Density-matrix bounds for triplet HSB as the B–S bond stretches, (6e, 6o)

The model geometry, chosen for the triplet, is Cs, with these bond lengths in Å: B–S 1.72; S–H 1.38. Angle: H–S–B 104°. From there B–S is set to r = 1.5, 1.72, 2.1, 2.5, 2.9, 3.4 and 4.3 Å, the pieces moving rigidly. At each point H is the Coulomb Hamiltonian of 6 electrons in the 6 natural orbitals of a ³A′ CASSCF/def2-SVP solution, with 8 inner orbitals (7 a′, 1 a″) kept full. The orbitals are instead those of ³A″ at 3.4 and 4.3 Å. This finite model is defined by its integrals in double precision, and its lower bounds say nothing about the continuum.

Orbitals at 1.72 Å (Cs labels; main atomic weights):
1 (a′): σ(B–S); S 3p 68%, B 2s 18%
2 (a″): π(B–S); S 3p 85%, B 2p 15%
3 (a′): on B; B 2p 60%, B 2s 35%
4 (a′): on B; B 2p 75%, B 2s 19%
5 (a″): π*(B–S); B 2p 62%, S 3p 13%, non-valence 25%
6 (a′): σ*(B–S); S 3p 27%, B 2p 22%, non-valence 31%

E(r) is H's lowest triplet eigenvalue, in millihartree (mEh) from −422.543 hartree. The correlation energy will mean its depth below Φ, the high-spin determinant of these orbitals with most weight in that state. How do the lower bounds hold up along this path, and what do they prove about its shape?

Energy bounds are rounded outwards (lower ones down, upper ones up). The gaps and percentages that follow come from the printed numbers, and are rounded up where marked ≤.

⟨H⟩ is linear in the one- and two-electron density matrices (the moments), so its minimum under conditions that every state obeys is a lower bound, here certified in interval arithmetic. The minimizing moments are called the optimum. With annihilators a, occupations n = a†a and their total N, ⟨B†B⟩ ≥ 0 for any linear combination B of monomials aa (D), a†a† (Q) or a†a (G). For aaa (T1) or a†aa (T2), the three-electron terms cancel in ⟨B†B + BB†⟩ ≥ 0. With S_z = S = 1, the sum rules are ⟨X(N↑ − 4)⟩ = ⟨X(N↓ − 2)⟩ = ⟨XS₊⟩ = 0 for X = 1 or a†a.

Full CI gives the trial state Ψ, which is numerically exact, so the gaps below are the lower bounds' own slack.
r | state | natural occupations | weight of Φ | correlation energy | E ≤
1.5 Å | ³A′ | 1.98 1.97 1.00 1.00 0.03 0.02 | 0.97 | 33.3 | 8.844
1.72 Å | ³A′ | 1.97 1.97 1.00 1.00 0.03 0.02 | 0.97 | 33.8 | −34.129
2.1 Å | ³A′ | 1.97 1.95 1.00 1.00 0.04 0.04 | 0.95 | 39.3 | −2.714
2.5 Å | ³A′ | 1.98 1.88 1.01 1.00 0.08 0.05 | 0.90 | 50.8 | 42.989
2.9 Å | ³A′ | 2.00 1.88 1.00 1.00 0.06 0.06 | 0.93 | 37.4 | 55.971
3.4 Å | ³A″ | 2.00 1.89 1.00 1.00 0.06 0.05 | 0.94 | 34.7 | 54.762
4.3 Å | ³A″ | 2.00 1.89 1.00 1.00 0.06 0.06 | 0.94 | 34.7 | 55.103

Lower bounds, with each gap as a share of the correlation energy:
r | DQ | DQG | DQG+T1 | DQG+T1+T2
1.5 Å | −65.4 (223%) | 7.152 (5.1%) | 8.643 (0.60%) | 8.832 (0.036%)
1.72 Å | −111.3 (228%) | −36.078 (5.8%) | −34.442 (0.93%) | −34.168 (0.12%)
2.1 Å | −104.0 (258%) | −5.41 (6.9%) | −3.422 (1.8%) | −2.790 (0.19%)
2.5 Å | −111.2 (304%) | 40.32 (5.3%) | 42.187 (1.6%) | 42.948 (0.081%)
2.9 Å | −116.4 (461%) | 54.397 (4.2%) | 55.731 (0.64%) | 55.961 (0.027%)
3.4 Å | −54.0 (313%) | 54.383 (1.1%) | 54.728 (0.098%) | 54.761 (≤ 0.0029%)
4.3 Å | −23.7 (227%) | 55.083 (0.058%) | 55.099 (0.012%) | 55.102 (≤ 0.0029%)
mean seconds | 0.1 | 0.2 | 0.4 | 2.8

Next is the DQG optimum, uncertified. An eigenvalue is the least value of a condition's mean square over B with coefficients of norm 1 (– if above −10⁻⁵).
r | DQG gap | largest difference from Ψ's occupations | T1 eigenvalue | T2 eigenvalue | gap closed by T1
1.5 Å | 1.692 | 0.0026 | −0.0027 | −0.0046 | 88%
1.72 Å | 1.949 | 0.0033 | −0.0030 | −0.0054 | 84%
2.1 Å | 2.696 | 0.011 | −0.0039 | −0.0070 | 74%
2.5 Å | 2.669 | 0.033 | −0.0071 | −0.011 | 70%
2.9 Å | 1.574 | 0.13 | −0.0074 | −0.014 | 85%
3.4 Å | 0.379 | 0.011 | −0.0029 | −0.0056 | 91%
4.3 Å | 0.020 | 0.0014 | −0.00039 | −0.00073 | 80%

At 1.72 Å, Ψ has the leading weights |221100⟩ 0.972, |111111⟩ 0.0086, |201120⟩ 0.0057 (digits are occupations of that point's natural orbitals, in order). The DQG optimum violates T1, for example on orbitals 1 [σ(B–S)], 2 [π(B–S)], 5 [π*(B–S)] and 6 [σ*(B–S)]. Take B₁ = a₆↑a₂↑a₁↓ and B₂ = a₅↑a₂↓a₂↑ (braces are anticommutators).
rounded mean of | Ψ | DQG
{B₁†, B₁} = n₁↓n₂↑n₆↑ + (1−n₁↓)(1−n₂↑)(1−n₆↑) = 1 − n₁↓ − n₂↑ − n₆↑ + n₁↓n₂↑ + n₁↓n₆↑ + n₂↑n₆↑ | 0.0051 | 0.0033
{B₂†, B₂} = n₂↑n₂↓n₅↑ + (1−n₂↑)(1−n₂↓)(1−n₅↑) | 0.0035 | 0.0021
{B₁†, B₂} = −[n₂↑ + (1−n₂↑)]a†₁↓a†₆↑a₅↑a₂↓ = −a†₁↓a†₆↑a₅↑a₂↓ | 0.0034 | 0.0044
In the last column the cross term's size exceeds the Cauchy–Schwarz limit √(0.0033×0.0021) = 0.0026. For B = B₁ − B₂, ⟨B†B + BB†⟩ = 0.0033 + 0.0021 − 2×0.0044 = −0.0034, against 0.0018 in Ψ. Alone, this 2×2 block gives E ≥ −35.984, closing 4.8% of the gap.

That optimum also violates T2, for example on orbitals 1 [σ(B–S)], 2 [π(B–S)], 5 [π*(B–S)] and 6 [σ*(B–S)]. Take B₁ = a†₅↑a₅↓a₁↑ and B₂ = a†₆↓a₅↓a₂↓.
rounded mean of | Ψ | DQG
{B₁†, B₁} = n₁↑(1−n₅↑)n₅↓ + (1−n₁↑)n₅↑(1−n₅↓) = n₅↑ − n₁↑n₅↑ + n₁↑n₅↓ − n₅↑n₅↓ | 0.0060 | 0.0062
{B₂†, B₂} = n₂↓n₅↓(1−n₆↓) + (1−n₂↓)(1−n₅↓)n₆↓ | 0.0035 | 0.0023
{B₁†, B₂} = −[n₅↓ + (1−n₅↓)]a†₁↑a†₆↓a₅↑a₂↓ = −a†₁↑a†₆↓a₅↑a₂↓ | −0.0037 | −0.0051
In the last column the cross term's size exceeds the Cauchy–Schwarz limit √(0.0062×0.0023) = 0.0038. For B = B₁ + B₂, ⟨B†B + BB†⟩ = 0.0062 + 0.0023 − 2×0.0051 = −0.0017, against 0.0021 in Ψ. Alone, this 2×2 block gives E ≥ −36.023, closing 2.8% of the gap.

At 2.1 Å, where the DQG gap is largest in mEh, Ψ has the leading weights |221100⟩ 0.952, |111111⟩ 0.010, |201120⟩ 0.0087. The DQG optimum violates T1, for example on orbitals 2 [σ(B–S)], 3 [on B] and 5 [σ*(B–S)]. Take B₁ = a₅↑a₃↑a₂↓ and B₂ = a₅↑a₂↓a₂↑.
rounded mean of | Ψ | DQG
{B₁†, B₁} = n₂↓n₃↑n₅↑ + (1−n₂↓)(1−n₃↑)(1−n₅↑) = 1 − n₂↓ − n₃↑ − n₅↑ + n₂↓n₃↑ + n₂↓n₅↑ + n₃↑n₅↑ | 0.0065 | 0.0048
{B₂†, B₂} = n₂↑n₂↓n₅↑ + (1−n₂↑)(1−n₂↓)(1−n₅↑) | 0.0047 | 0.0042
{B₁†, B₂} = −[n₂↓n₅↑ − (1−n₂↓)(1−n₅↑)]a†₃↑a₂↑ = (1 − n₂↓ − n₅↑)a†₃↑a₂↑ | 0.0048 | 0.0055
In the last column the cross term's size exceeds the Cauchy–Schwarz limit √(0.0048×0.0042) = 0.0045. For B = B₁ − B₂, ⟨B†B + BB†⟩ = 0.0048 + 0.0042 − 2×0.0055 = −0.0020, against 0.0016 in Ψ. Alone, this 2×2 block gives E ≥ −5.39, closing 0.7% of the gap.

That optimum also violates T2, for example on orbitals 2 [σ(B–S)] and 4 [B 2p]. For B = a†₂↑a₄↓a₄↑, {B†, B} = (1−n₂↑)n₄↑n₄↓ + n₂↑(1−n₄↑)(1−n₄↓) = n₂↑ − n₂↑n₄↑ − n₂↑n₄↓ + n₄↑n₄↓ has the mean 0.0001 in Ψ, but −0.0007 in that optimum. Alone, this inequality gains next to nothing.

One point's lower bound and another's upper bound enclose E(4.3 Å) − E(1.72 Å), which the trial energies put at 89.232.
conditions | at least | at most | width over that
DQG | 55.083 − (−34.129) = 89.212 | 55.103 − (−36.078) = 91.181 | 2.2%
DQG+T1 | 55.099 − (−34.129) = 89.228 | 55.103 − (−34.442) = 89.545 | 0.36%
DQG+T1+T2 | 55.102 − (−34.129) = 89.231 | 55.103 − (−34.168) = 89.271 | 0.045%
DQG proves that 1.72 Å is the lowest of these points in this orbital space, whereas DQ cannot rule out 1.5 Å, 2.1 Å, 2.5 Å, 2.9 Å or 3.4 Å.